Stark shift of singlet FGeCl at 30 kV/cm

Treat singlet FGeCl as a rigid rotor with principal axes a, b and c, ignoring nuclear spin. Its calculated dipole (B3LYP/def2-TZVPPD) is 0.93 D along the a axis and 2.26 D along the b axis. With no angular momentum about the field, a state is a function of the field's direction n = (x, y, z) in the frame (a, b, c). In GHz, with its rounded rotational constants, a coupling of 0.5034 per D·kV/cm and L = −i n×∇ on the unit sphere,

H = 12.4 L_x² + 3.63 L_y² + 2.81 L_z² − 14x − 34.1y.

Bound its lowest eigenvalue E, and how well 30 kV/cm orients the dipole. All claims are about this model, not about experiment.

Bounds, including derived ones and any figure marked "at least", are rounded outwards (lower ones down, upper ones up), and the field term's minimum is rounded down. Gaps and percentages come from the printed bounds.

The field term alone gives E ≥ −36.8621. To use the kinetic energy, take Barta's bound E ≥ min Hψ/ψ with ψ = exp(k·n). The linear part of this local energy is (6.44k_x − 14)x + (15.21k_y − 34.1)y, when k_z = 0, and the rest is −12.4(n×k)_x² − 3.63(n×k)_y² − 2.81(n×k)_z². Cancelling the linear part, with k ≈ (2.17, 2.24, 0), proves E ≥ −79.5, worse than before. The better choice k = (0.6, 1, 0) has

Hψ/ψ ≈ −10.136x − 18.89y − 2.81x² + 3.372xy − 1.012y² − 13.707z².

Add 13.71(x² + y² + z² − 1), which is zero, and complete the squares:

10.9(x + 0.1547y − 0.465)² + 12.44(y − 0.6964)² + 0.0032z² − 22.098.

Done in exact fractions, this gives E ≥ −22.10.

From above, k = (0.9, 1.4, 0) has |⟨n⟩| = coth 2|k| − 1/(2|k|) = 0.702152, with |k| = 1.66433, and energy (0.702152/1.66433)(3.22·0.9² + 7.605·1.4² − 14·0.9 − 34.1·1.4). Hence E ≤ −18.06.

For a convergent ladder, keep the spherical harmonics up to J, and within the rest replace the field term by its minimum, about −36.8621. That lowers H and leaves only shell J + 1 coupled; higher shells lie above 2.81(J + 2)(J + 3) − 36.8621. At J = 0 the coupled levels solve E = −14²/[3(−30.42 − E)] − 34.1²/[3(−21.65 − E)], the rest of shell 1 lies at −20.83, and the bound is the least of all these.

J | lower | Ritz (upper) | gap/|E| | time
0 | −37 | 0 | 201% | 5 ms
1 | −24.2 | −15.5 | 47% | 4 ms
2 | −18.78 | −18.13 | 3.5% | 6 ms
3 | −18.404 | −18.380 | 0.13% | 5 ms
4 | −18.39451 | −18.39396 | 0.0030% | 6 ms
5 | −18.394346 | −18.394337 | 4.9×10⁻⁵% | 8 ms
6 | −18.394344 | −18.394343 | 5.4×10⁻⁶% | 10 ms

So the exponentials miss E by 20% from below and 1.8% from above, and the ladder passes them at J = 2 and J = 2. Second-order perturbation theory, −(14²/6.44 + 34.1²/15.21)/3 = −35.6, is too low by at least 17. Harmonic libration about the field, with quanta 14.39 and 28.65, gives half their sum less 36.8621, or −15.34, too high by at least 3.0. Taken alone, the dipole along a gives [−6.2162, −6.2161] and the dipole along b gives [−15.661, −15.660]; their sum is too low by at least 3.4.

E is concave in the field, and its slope against the relative field is −√(14² + 34.1²)⟨cos⟩, for the angle between dipole and field. At 29.7 and 30.3 kV/cm it is at least −18.1364 and −18.65288, against at most −18.39434 midway. So (−18.1364 + 18.39434)/0.01 ≤ √(14² + 34.1²)⟨cos⟩ ≤ (−18.39434 + 18.65288)/0.01, and for singlet FGeCl ⟨cos⟩ lies in [0.6997, 0.7014]. The last Ritz state has ⟨n⟩ = (0.369, 0.606, 0), uncertified, for a dipole along (0.38, 0.925, 0). The next eigenvalue of this H, 6.44 above E without a field, lies in [−4.206884, −4.206881] by the last row's matrices, which is 14.1874 to 14.1875 above it.

Gaps and ratios use the printed bounds unless stated. Intermediate decimals and uncertified values are each rounded from full precision. The comparisons with E use the table's best bounds, which are tighter than the worked exponentials'.